Relaxation rate of a birth–death process with stimulated and spontaneous emission

A count n = 0, 1, 2, … rises by one at rate b(n) = 4n/(n + 3) + 4(n + 1) (saturating self-activation + stimulated and spontaneous emission) and falls by one at rate d(n) = 0.05n(n − 1)(n − 2) + 4 min(n, 1) (three-body loss + service). Bound the generator's gap Δ, with no cut-off on n.

Bounds are rounded outwards (lower ones down, upper ones up), and the constant B in Hardy's inequality is rounded up. Percentages come from the printed bounds.

For any observable f, the differences f(n+1) − f(n) decay under a tridiagonal matrix whose row n is −d(n), a(n) = b(n) + d(n+1), −b(n+1). Constants drop out, so its lowest level is Δ. A positive trial vector with successive ratios v(n) gives Chen's Barta-type bound Δ ≥ inf κ(n), κ = a(n) − d(n)/v(n−1) − b(n+1)v(n).
With v = 1, κ = (3n⁴ + 18n³ − 65n² − 596n − 1200)/[20(n + 3)(n + 4)] for n ≥ 1, and runs −1, −4.6, −4.1, −237/70, −169/70, −7/6, …. Its least value is at n = 1, and gives no bound.

From π(n+1)/π(n) = b(n)/d(n+1), the equilibrium π runs 0.00017, 0.00017, 0.00038, 0.0012, 0.0042, 0.0132, 0.0351, 0.0742, 0.1241, 0.1654, 0.1778, 0.1565, 0.1143, 0.0703, 0.0368, 0.0166, 0.0065, 0.0022, …, with median 10. Hardy's inequality gives Δ ≥ 1/(4B), where B is the largest product of a tail's probability and the resistance Σ1/(πb) between it and the median. From the unrounded π, the largest on each side are 0.000169 × 2394 for n ≤ 0 and 0.248 × 0.244 for n ≥ 12. So Δ ≥ 1/(4 × 0.405) ≥ 0.617.

To force κ ≥ x, take p(n) = b(n+1)v(n) from the pivots p(n) = a(n) − x − b(n)d(n)/p(n−1):
n | b | d | a | p at x = 1.98, rounded down | at 2, up
0 | 4 | 0 | 8 | 6.02 | 6
1 | 9 | 4 | 13 | 5.03 | 5
2 | 13.6 | 4 | 17.9 | 5.1 | 5.02
3 | 18 | 4.3 | 23.2 | 6.04 | 5.79
4 | 156/7 | 5.2 | 205/7 | 8.11 | 7.28
5 | 26.5 | 7 | 36.5 | 11.6 | 9.02
6 | 92/3 | 10 | 271/6 | 16.7 | 9.17
7 | 34.8 | 14.5 | 55.6 | 23.4 | −1.42
8 | 428/11 | 20.8 | 3746/55 | 31.5 | –
9 | 43 | 29.2 | 83 | 41.1 | –
10 | 612/13 | 40 | 2615/26 | 52.7 | –
11 | 358/7 | 53.5 | 848/7 | – | –
As p(10) ≥ b(11), continue with v = 1. Then κ(11 + j) − 1.98 ≥ (15j⁴ + 750j³ + 13337j² + 96658j + 219720)/[100(j + 14)(j + 15)] ≥ 0, so Δ ≥ 1.98. The pivot −1.42 shows that a finite block has a level at or below 2, so Δ ≤ 2.

The same two tests, with x optimized:
pivots kept | tail v | Δ ≥ | Δ ≤ | width over the best upper bound | seconds
2 | 1 | none | 4.01 | – | 0.1
5 | 1 | none | 2.078 | – | 0.1
7 | 1 | none | 2.008 | – | 0.1
9 | 1 | 1.898 | 1.9951 | 4.9% | 0.1
11 | 1 | 1.9864 | 1.9918 | 0.27% | 0.1
14 | 1 | 1.99017 | 1.99043 | 0.013% | 0.1
16 | 1 | 1.99026 | 1.99030 | 0.0020% | 0.1

So 1.99026 ≤ Δ ≤ 1.99030, a width of 0.0020% of the upper bound. Hardy reaches 31% of that bound. The test function n has ⟨b⟩/Var n ≈ 47.1/5.14, about 4.60 times that bound (uncertified).